Bound states of a network with six attractive vertices and three leads

The wires are AD, BC, BE, CD, EF, EH, HI, HJ, KL, KM, MN of length 1; AB, DG, IK, IL of length 2. Half-infinite leads start at E, I and K. A continuous ψ has the energy ∫ψ′² + Σαψ(vertex)², with α = −3 at E, G and I; α = −2 at F, L and N; α = 0 at B, D, H, J and K; α = 2 at A, C and M. Count the levels λ = −κ² below the continuum, and bound them.

Bounds on λ and κ are rounded outwards (lower ones down, upper ones up), and for the supersolution κ coth κℓ is rounded down and κ/sinh κℓ up. Percentages and factors come from the printed bounds, and are rounded up.

For given vertex values, named after the vertices, the least energy is approached with ψ linear on the wires and nearly constant on the leads:

7A²/2 + 5B²/2 + 4C² + 5D²/2 − F² − 5G²/2 + 3H² − I² + J² + 5K²/2 − L²/2 + 4M² − N² − AB − 2AD − 2BC − 2BE − 2CD − DG − 2EF − 2EH − 2HI − 2HJ − IK − IL − 2KL − 2KM − 2MN
= −(F + E)² − (5/2)(G + D/5)² + (J − H)² − (N + M)² + 5(M − K/5)² + (7/2)(A − B/7 − 2D/7)² + 4(C − B/4 − D/4)² + (289/140)(D − 55B/289)² + (608/289)(B − 289E/608)² + (319/608)(E − 608H/319)² + (30/319)(H − 319I/30)² − (349/30)(I + 15K/349 + 15L/349)² + (4051/1745)(K − 3415L/8102)² − (14437/16204)L².

With five negative squares, there are exactly five negative levels.

Cutting every wire at its midpoint lowers all levels, and forcing ψ = 0 at a vertex's neighbours raises the lowest. Either way, each attractive vertex is left at the centre of a star, whose κ solves one equation.

vertex | cut star | pinned star
E | κ[1 + 3 tanh(κ/2)] = 3, κ ≤ 1.166 | unbound: Σ1/ℓ = 3 ≥ 3
F, N | κ[tanh(κ/2)] = 2, κ ≤ 2.4 | κ[coth(κ)] = 2, κ ≥ 1.91
G | κ[tanh(κ)] = 3, κ ≤ 3.015 | κ[coth(2κ)] = 3, κ ≥ 2.99
I | κ[1 + tanh(κ/2) + 2 tanh(κ)] = 3, κ ≤ 1.004 | κ[1 + coth(κ) + 2 coth(2κ)] = 3, κ ≥ 0.541
L | κ[tanh(κ/2) + tanh(κ)] = 2, κ ≤ 1.362 | κ[coth(κ) + coth(2κ)] = 2, κ ≥ 0.742

So −9.10 ≤ λ₁ ≤ −8.94.

For given vertex values, the least energy plus κ²∫ψ² is a quadratic form. Its matrix Q has the diagonal α + κ×(leads) + Σκ coth κℓ and the off-diagonals −κ/sinh κℓ. At κ = 3.01, (κ coth κℓ, κ/sinh κℓ) is (3.024, 0.298) for ℓ = 1; (3.010, 0.015) for ℓ = 2. Rounded down and applied to (1, 1, 1, 1, 1, 1, 20, 1, 1, 1, 1, 1, 1, 1), Q gives

A: 8.034×1 − 0.015×1 − 0.298×1 = 7.721
B: 9.058×1 − 0.015×1 − 0.298×(1 + 1) = 8.447
C: 8.048×1 − 0.298×(1 + 1) = 7.452
D: 9.058×1 − 0.298×(1 + 1) − 0.015×20 = 8.162
E: 9.082×1 − 0.298×(1 + 1 + 1) = 8.188
F: 1.024×1 − 0.298×1 = 0.726
G: 0.010×20 − 0.015×1 = 0.185
H: 9.072×1 − 0.298×(1 + 1 + 1) = 8.178
I: 9.054×1 − 0.298×1 − 0.015×(1 + 1) = 8.726
J: 3.024×1 − 0.298×1 = 2.726
K: 12.068×1 − 0.015×1 − 0.298×(1 + 1) = 11.457
L: 4.034×1 − 0.015×1 − 0.298×1 = 3.721
M: 8.048×1 − 0.298×(1 + 1) = 7.452
N: 1.024×1 − 0.298×1 = 0.726

Such a positive vector with no negative row (a supersolution) makes Q positive semidefinite, so λ₁ ≥ −9.0601. In general Q has one negative pivot for each level below −κ². Take the pivots from A to N.

At κ = 3 they are 8.01, 9.03, 8.02, 9.01, 9.03, 1.00, 1.2×10⁻⁵, 9.03, 9.01, 3.00, 12.0, 4.01, 8.02, 1.00, and at 2.999 the negative one is G's −0.00099, so −9.0000 ≤ λ₁ ≤ −8.9940.
At κ = 1.985 they are 6.05, 6.11, 6.07, 6.01, 5.12, 0.00099, −1.01, 2.45, 4.89, 1.93, 8.09, 2.01, 6.08, 0.011, and at 1.984 the negative ones are G's −1.0 and H's −18711, so −3.9403 ≤ λ₂ ≤ −3.9362.
At κ = 1.974 they are 6.03, 6.08, 6.05, 5.98, 5.08, −0.0099, −1.03, 6.48, 4.93, 2.00, 8.05, 1.99, 6.06, 0.00010, and at 1.973 the negative ones are F's −0.011, G's −1.0 and N's −0.00085, so −3.8967 ≤ λ₃ ≤ −3.8927.
At κ = 0.959 they are 4.29, 3.56, 4.37, 3.23, 1.61, −1.17, −2.02, 3.59, 1.04, 1.04, 4.46, 0.0079, 0.201, −4.41, and at 0.958 the negative ones are F's −1.2, G's −2.0, M's −1.6 and N's −0.26, so −0.9197 ≤ λ₄ ≤ −0.9177.
At κ = 0.535 they are 3.77, 2.82, 3.86, 2.37, 0.460, −2.88, −2.40, 2.66, −0.358, 1.08, 3.74, 0.0061, −0.096, 8.57, and at 0.534 the negative ones are F's −2.9, G's −2.4, I's −0.36, M's −5.9 and N's −0.75, so −0.2863 ≤ λ₅ ≤ −0.2851.

Against those upper bounds, κ² of the deepest cut stars overstates the binding energies by at most 1.1%, 47%, 48%, a factor of 2.1 and a factor of 4.8, and the supersolution, with κ set just above the numerical ground state's, overstates the first by at most 0.74%.